Second-order bounds on the dipole moment μ_y of propionitrile

Propionitrile, C₃H₅N, has the SMILES CCC#N, whose order numbers its heavy atoms. The conformer taken has these (x, y, z) in Å and their images under x → −x: C1 (0, 0.54, 0.88), C2 (0, −0.61, −0.14), C3 (0, −0.14, −1.53), N4 (0, 0.25, −2.62), H on C1 (−0.89, 1.17, 0.76), H on C1 (0, 0.13, 1.89), H on C2 (−0.88, −1.25, 0). Ĥ is the Coulomb Hamiltonian of 22 electrons (8 more are frozen) in 13 orbitals: 5a′² 6a′² 7a′² 8a′² 1a″² 9a′² 10a′² 2a″² 11a′² 12a′² 3a″² of Hartree–Fock (RHF) in cc-pVDZ, and the lowest 2 of the 10 virtual combinations closest to the STO-3G space. Its rounded integrals define a finite-basis problem, not the continuum one. Energies are in Eh, with totals counted from E(RHF) = −170.975 Eh. The Fock levels are 5a′ −1.216 (54% on N4), 6a′ −1.080 (36% on C2), 7a′ −0.910 (34% on H), 8a′ −0.699 (38% on C2), 1a″ −0.654, 9a′ −0.587 (34% on C1), 10a′ −0.560 (32% on N4), 2a″ −0.539 (46% on H), 11a′ −0.537 (44% on N4), 12a′ −0.453 (50% on N4), 3a″ −0.452 (50% on N4), 13a′ 0.311 (47% on C3) and 4a″ 0.315 (48% on C3). Percentages are uncertified weights of orbitals on atoms (all H together) and, below, of vectors in excitations i → a of the RHF determinant (only the largest are listed).

ψ is the lowest of 1226 ¹A′ states (in Cs), and A is the dipole moment μ_y, Σqy over all charges q, about the centre of nuclear charge (in D). Operators are projected on these states. Enclose ⟨A⟩ in ψ with a width quadratic in the error of the trial states φ: the normalized Møller–Plesset wavefunctions through a given order. A sharp floor under the second level may be used. Bounds are rounded outwards. Widths are taken from the printed bounds; other table entries, intermediate steps and diagnostics use unrounded values.

As exceptions, shares of the width and ratios quoted in the text come from the printed numbers. The bound s on the sine of φ's angle to ψ is rounded up.

The one-electron matrix of A has the rounded eigenvalues −5.09, −4, −3.04, −1.36, −1.2, −1.01, 0.11, 0.28, 0.9, 0.99, 2.98, 4.7, 5.61, and the frozen electrons add 0.21. Filling the unrounded ones from either end with 11 pairs gives A₋ = −20.7 ≤ A ≤ A₊ = 18.2. The second ¹A′ level (47% 12a′ → 13a′), rounded down, is β = 0.326. A verified Cholesky factorization of Ĥ − β plus a rank-one term proves that only ψ lies below it (this step needs the whole matrix, and is not timed below). Let E and a be the means in φ, r = (Ĥ − E)φ, σ = ‖r‖ and f = (A − a)φ. By Temple and Eckart, the sine of φ's angle to ψ is at most s = σ/√(σ² + (β − E)²).

For x ⊥ φ, subtracting [Ĥ, |x⟩⟨φ| − |φ⟩⟨x|] from A leaves ⟨A⟩ unchanged since ψ is an eigenstate (the hypervirial theorem). In φ, the mean becomes a′ = a − 2⟨r, x⟩ and the spread ρ = ‖f − Kx‖, where K is Ĥ − E projected off φ. Splitting ψ along and across φ then puts ⟨A⟩ between a′ ∓ 2sρ + s²(A∓ − a′ ∓ 2σ‖x‖), and solving Kx ≈ f removes the term linear in s.

Order 3 has E = −0.0729 and σ = 0.01419, so s = 0.01419/√(0.01419² + 0.3989²) ≈ 0.0356. It has a = −1.0492, ‖f‖ = 3.004 and ⟨r, f⟩ = −0.000814. On f, K has mean 0.67189 and root mean square 0.68924, so the best multiple is x = (0.67189/0.68924²) f = 1.41 f, with ρ = 3.004×√(1 − (0.67189/0.68924)²) ≈ 0.670. With x minimizing ρ among m vectors f, Kf, …:
m | ms | ρ | ‖x‖ | a′ | 2sρ | lower | upper
0 | – | 3.00 | 0 | −1.0492 | 0.214 | −1.29 | −0.81
1 | 6 | 0.670 | 4.25 | −1.0469 | 0.0476 | −1.12 | −0.97
2 | 14 | 0.277 | 4.57 | −1.0458 | 0.0197 | −1.091 | −1.001
4 | 24 | 0.117 | 4.68 | −1.0460 | 0.00833 | −1.080 | −1.013
8 | 38 | 0.0128 | 4.72 | −1.0458 | 0.000909 | −1.072 | −1.020
16 | 58 | 0.000267 | 4.72 | −1.0458 | 1.90×10⁻⁵ | −1.071 | −1.021

At m = 8 the bounds are −1.0458 − 0.000909 − 0.00126×(19.65 + 0.13) and −1.0458 + 0.000909 + 0.00126×(19.25 + 0.13). The two terms in ρ are then 3.5% of the width, against 89% at m = 0. The last x is 22% 8a′ → 13a′, 22% 3a″ → 4a″ and 22% 9a′ → 13a′, and its largest contributions to a′ − a are −0.0018 (3a″ → 4a″), 0.0014 (12a′² 3a″² → 13a′² 4a″²) and −0.0012 (12a′ → 13a′).

Diagonalization gives −1.04561, from which these errors are counted. Each row uses the first m within 15% of its best width, and the last column divides its width by 0.100, the distance from RHF's −1.146 to the uncertified true −1.046 (A₋ or A₊ marks a bound no better than that):
φ | dimension | σ | s | error of a | of the last a′ | width at m = 0 | m used | lower | upper | relative width
RHF | 1 | 0.316 | 0.697 | −0.10 | −0.025 | 29 | 1 | −14 | 12 | 260
order 1 | 144 | 0.0833 | 0.207 | −0.061 | −0.0026 | 4.3 | 4 | −2.0 | −0.1 | 19
order 2 | 1226 | 0.0338 | 0.0847 | −0.0046 | −0.0010 | 1.4 | 8 | −1.20 | −0.90 | 3.0
order 3 | 1226 | 0.0142 | 0.0356 | −0.0036 | −0.00020 | 0.48 | 8 | −1.072 | −1.020 | 0.52
order 4 | 1226 | 0.00616 | 0.0155 | −0.0038 | −4.3×10⁻⁵ | 0.20 | 8 | −1.051 | −1.040 | 0.11
order 6 | 1226 | 0.00136 | 0.00341 | −0.0010 | −2.5×10⁻⁶ | 0.043 | 16 | −1.04584 | −1.04538 | 0.0046

From order 1 to order 6, s falls 61-fold, the plain width 100-fold and the corrected one 4100-fold. The RHF value, −1.146041, is first excluded by order 3, and order 6 proves that correlation in this space raises ⟨A⟩ by 0.10020 to 0.10067 D. ⟨A⟩ is negative, as order 1 is the first to prove. Of the uncertified shift, 0.100, changes of occupation (chiefly 9a′ −0.005, 12a′ −0.045, 3a″ −0.045, 13a′ +0.055 and 4a″ +0.056) supply 0.035. The other 0.065 is off-diagonal, A_pq times the density matrix, with its largest terms from 1a″–3a″ (2×1.68×0.00979 ≈ 0.033), 3a″–4a″ (2×1.27×0.0104 ≈ 0.026) and 1a″–2a″ (2×3.51×(−0.00316) ≈ −0.022).

Changing C1–C2 from 1.54 Å (moving its two sides rigidly), with new orbitals, order 6 gives:
C1–C2 | RHF | range | s | m | ρ | a′ | lower | upper
1.30 Å | −1.25 | [−20.8, 14.9] | 0.0036 | 16 | 0.00019 | −1.13611 | −1.13637 | −1.13590
1.80 Å | −0.96 | [−21.2, 21.3] | 0.0018 | 16 | 0.00017 | −0.89320 | −0.89327 | −0.89313
2.10 Å | −0.68 | [−22.8, 24.2] | 0.0036 | 16 | 6.6×10⁻⁵ | −0.73392 | −0.73420 | −0.73361
2.50 Å | −0.21 | [−24.4, 28.4] | 0.0087 | 16 | 0.00016 | −0.6529 | −0.6547 | −0.6507

So ⟨A⟩ rises at each step from 1.30 Å to 2.50 Å.